Do 6dσ and 6fσ cross in SiH¹⁴⁺?

An electron in ℝ³ has H = −½Δ − 14/r_A − 1/r_B in atomic units, with A and B fixed R apart. In ξ = (r_A+r_B)/R and η = (r_B−r_A)/R, the level 6dσ has axial angular momentum m = 0, 3 nodes in ξ and 2 nodes in η, and 6fσ has m = 0, 2 nodes in ξ and 3 nodes in η (the names are those of the united atom). Are their energies E(R) ever equal?

Bounds are rounded outwards (lower ones down, upper ones up). The column "apart by at least" and the percentage come from the printed bounds.

6dσ starts from charge 15's 6d as −25/8 − (5/18)R². 4sσ, 5pσ and 6dσ never cross, so at large R they end at −49/8 (n = 4 on A), −98/25 (n = 5 on A) and −49/18 (n = 6 on A), 6dσ with parabolic numbers n₁ = 3, n₂ = 2. There it is about −49/18 − 1/R + 9/(14R²).
6fσ starts from charge 15's 6f as −25/8 − (5/54)R². 3sσ, 4pσ, 5dσ and 6fσ never cross, so at large R they end at −98/9 (n = 3 on A), −49/8 (n = 4 on A), −98/25 (n = 5 on A) and −49/18 (n = 6 on A), 6fσ with parabolic numbers n₁ = 2, n₂ = 3. There it is about −49/18 − 1/R − 9/(14R²).
These series put 6dσ lower at small R and 6fσ lower at large R.

With E = −2p²/R², 2r_Ar_B(H−E) is the sum of X = −∂(ξ²−1)∂ + p²(ξ²−1) − 15Rξ on ξ > 1 and Y = −∂(1−η²)∂ + p²(1−η²) − 13Rη on |η| < 1. 6dσ pairs X's fourth eigenvalue α with Y's third β, and 6fσ the third with the fourth. As α + β grows with p and vanishes at the level, a level is above a trial energy exactly when its α + β > 0 there. On Laguerre and Legendre series, X and Y are diagonal plus a sum of squares. Dropping the squares beyond a cut gives exact floors under α and β, and zeroing the coefficients beyond it gives ceilings.
At R = 0.5 and p = 0.63, 6dσ has α ≤ −7.30 and β ≤ 7.24, so α + β ≤ −0.06; 6fσ has α ≥ −12.55 and β ≥ 12.67, so α + β ≥ 0.12. So 6dσ < −2(0.63/0.5)² < 6fσ.
At R = 0.9 and p = 1.14, 6dσ has α ≥ −8.6 and β ≥ 8.9, so α + β ≥ 0.3; 6fσ has α ≤ −14.39 and β ≤ 14.29, so α + β ≤ −0.1. So 6fσ < −2(1.14/0.9)² < 6dσ.
Hence they cross between 0.5 and 0.9. At 0.9, cuts at N Laguerre and L Legendre terms give:
N | L | 6fσ | 6dσ | apart by at least | time
5 | 5 | [−3.57, −3.09] | [−4.02, −3.03] | overlap | 10 ms
6 | 7 | [−3.24, −3.23] | [−3.51, −3.14] | overlap | 10 ms
7 | 7 | [−3.239, −3.231] | [−3.179, −3.149] | 0.052 | 10 ms
8 | 7 | [−3.2382, −3.2310] | [−3.1508, −3.1495] | 0.0802 | 10 ms
8 | 9 | [−3.2317, −3.2316] | [−3.1497, −3.1496] | 0.0819 | 10 ms

Bisecting [0.5, 0.9], with cuts that enclose each level to 1/30 of their difference before rounding:
R | 6dσ | 6fσ | lower | N, L (each the larger of the two levels')
0.7 | [−3.1837, −3.1836] | [−3.1875, −3.1873] | 6fσ | 9, 8
0.6 | [−3.194, −3.193] | [−3.169, −3.167] | 6dσ | 10, 7
0.65 | [−3.190, −3.189] | [−3.178, −3.177] | 6dσ | 9, 8
0.68 | [−3.1864, −3.1863] | [−3.1833, −3.1831] | 6dσ | 9, 8
0.69 | [−3.18505, −3.18503] | [−3.18528, −3.18527] | 6fσ | 9, 9
0.685 | [−3.1857, −3.1856] | [−3.1843, −3.1842] | 6dσ | 9, 8
0.688 | [−3.18531, −3.18530] | [−3.18486, −3.18485] | 6dσ | 9, 9
A crossing lies in [0.688, 0.69], a range of 0.29%. The product RE falls as R grows, by the virial theorem, so the energy there is between 0.69×(−3.1851)/0.688 ≥ −3.195 and 0.688×(−3.1853)/0.69 ≤ −3.176, using long cuts for 6dσ's floor at 0.69 and its ceiling at 0.688.

There, uncertified, 6dσ has kinetic energy 3.09, ⟨ξ⟩ = 3.20 and ⟨η⟩ = −0.25 in its eigenfunctions of X and Y, and 6fσ has 3.33, 3.70 and −0.23, so the slopes differ by 0.24/0.688 ≈ 0.35. Both have m = 0, yet the non-crossing rule fails, because α is a further conserved quantity: about −8.08 for 6dσ and −13.3 for 6fσ.

Since RE falls, on a stretch [x, y] the difference 6dσ − 6fσ is at least (y × 6dσ's floor at y − x × 6fσ's ceiling at x)/y:
on [1.436, 1.5], (1.436×3.23 − 1.5×3.07)/1.5 ≥ 0.0221;
on [1.374, 1.436], (1.374×3.24 − 1.436×3.08)/1.436 ≥ 0.0201;
on [1.315, 1.374], (1.315×3.25 − 1.374×3.08)/1.374 ≥ 0.0304;
on [1.26, 1.315], (1.26×3.25 − 1.315×3.09)/1.315 ≥ 0.0240;
on [1.209, 1.26], (1.209×3.25 − 1.26×3.1)/1.26 ≥ 0.0184;
on [1.162, 1.209], (1.162×3.25 − 1.209×3.1)/1.209 ≥ 0.0236;
on [1.119, 1.162], (1.119×3.25 − 1.162×3.11)/1.162 ≥ 0.0197;
on [0.9, 0.916], (0.9×3.231 − 0.916×3.147)/0.916 ≥ 0.0275.
With 7 more such stretches, not shown, that excludes a crossing from 0.9 to 1.5.